Proving the ground-state spin of a seven-site cluster with 14 bonds as a site energy varies

The seven sites have one orbital each, and the 14 bonds are 1–2–3, 4–5–6, 1–3, 1–4, 1–5, 1–6, 1–7, 2–4, 2–5, 2–6, 2–7 and 4–7. The Hamiltonian is H = −t Σ hᵢⱼ + U Σ nᵢ↑nᵢ↓, where hᵢⱼ = Σσ (c†ᵢσ cⱼσ + h.c.) hops along a bond. Here t = 1 and U = 8, so energies are in units of t.

Let H(λ) be this Hamiltonian with the energy of sites 6 and 7 raised by λ. E(S) is the finite model's lowest energy with four electrons and total spin S. Which spin is lowest at each point of 2 ≤ λ ≤ 5?

Lower bounds are rounded down, intervals where the spin is proved are rounded inwards, and those that contain a crossing outwards. Percentages come from the printed intervals.

Values on a grid prove nothing in between, but each E is a minimum of functions linear in λ, and so is concave. It therefore lies above the chord through any two lower bounds, between their points, and below the straight line ⟨H(λ)⟩ of any one trial state, whose slope is that state's occupation of the shifted sites. The lower bounds below come from verified Cholesky factorizations (the numbers of multiplets are 196 for S = 0 and 210 for S = 1; 0.2 s in all), and the lines from the lowest state at each point, rounded upwards.

λ | E(0) ≥ | line above E(0) | E(1) ≥ | line above E(1) | other spins ≥
2 | −5.9476 | −6.6696 + 0.3611λ | −6.1943 | −7.4473 + 0.6266λ | −3.0335
3.2 | −5.5881 | −6.3818 + 0.2481λ | −5.6052 | −6.8195 + 0.3796λ | −2.6868
3.34 | −5.5541 | −6.3497 + 0.2383λ | −5.5534 | −6.754 + 0.3595λ | −2.6580
3.5 | −5.5168 | −6.3135 + 0.2277λ | −5.4976 | −6.6819 + 0.3384λ | −2.6273
5 | −5.2358 | −6.0044 + 0.1538λ | −5.1015 | −6.1317 + 0.2061λ | −2.4156

The lines above E(0) from λ = 3.5 and 5 meet at λ ≈ 4.1827, at a height of −5.3611. The nearest rival chord, under E(1), is at −5.3173 there and clears both ends too, so S = 0 on that whole interval. Between λ = 3.2 and 3.34, the chord under E(0) minus the line −6.8195 + 0.3796λ above E(1) goes from 0.01668 to −0.002464, which gives S = 1 from 3.2 up to 3.321. The points were chosen one at a time, each near the middle of a long stretch that was still open. Using every interval's chords and the lines from its two ends, they decide this much:

point added | proved | share of the range left open
2 and 5 | S = 1 on (2, 2.63); S = 0 on (4.37, 5) | 58%
3.5 | S = 1 on (2, 3.12); S = 0 on (3.42, 5) | 10%
3.2 | S = 1 on (2, 3.317); S = 0 on (3.356, 5) | 1.3%
3.34 | S = 1 on (2, 3.3328); S = 0 on (3.3372, 5) | 0.15%

The triplet and the singlet cross somewhere in 3.3328 ≤ λ ≤ 3.3372. At λ = 3.34 their lines' slopes are 0.3595 and 0.2383, so raising λ favours the singlet.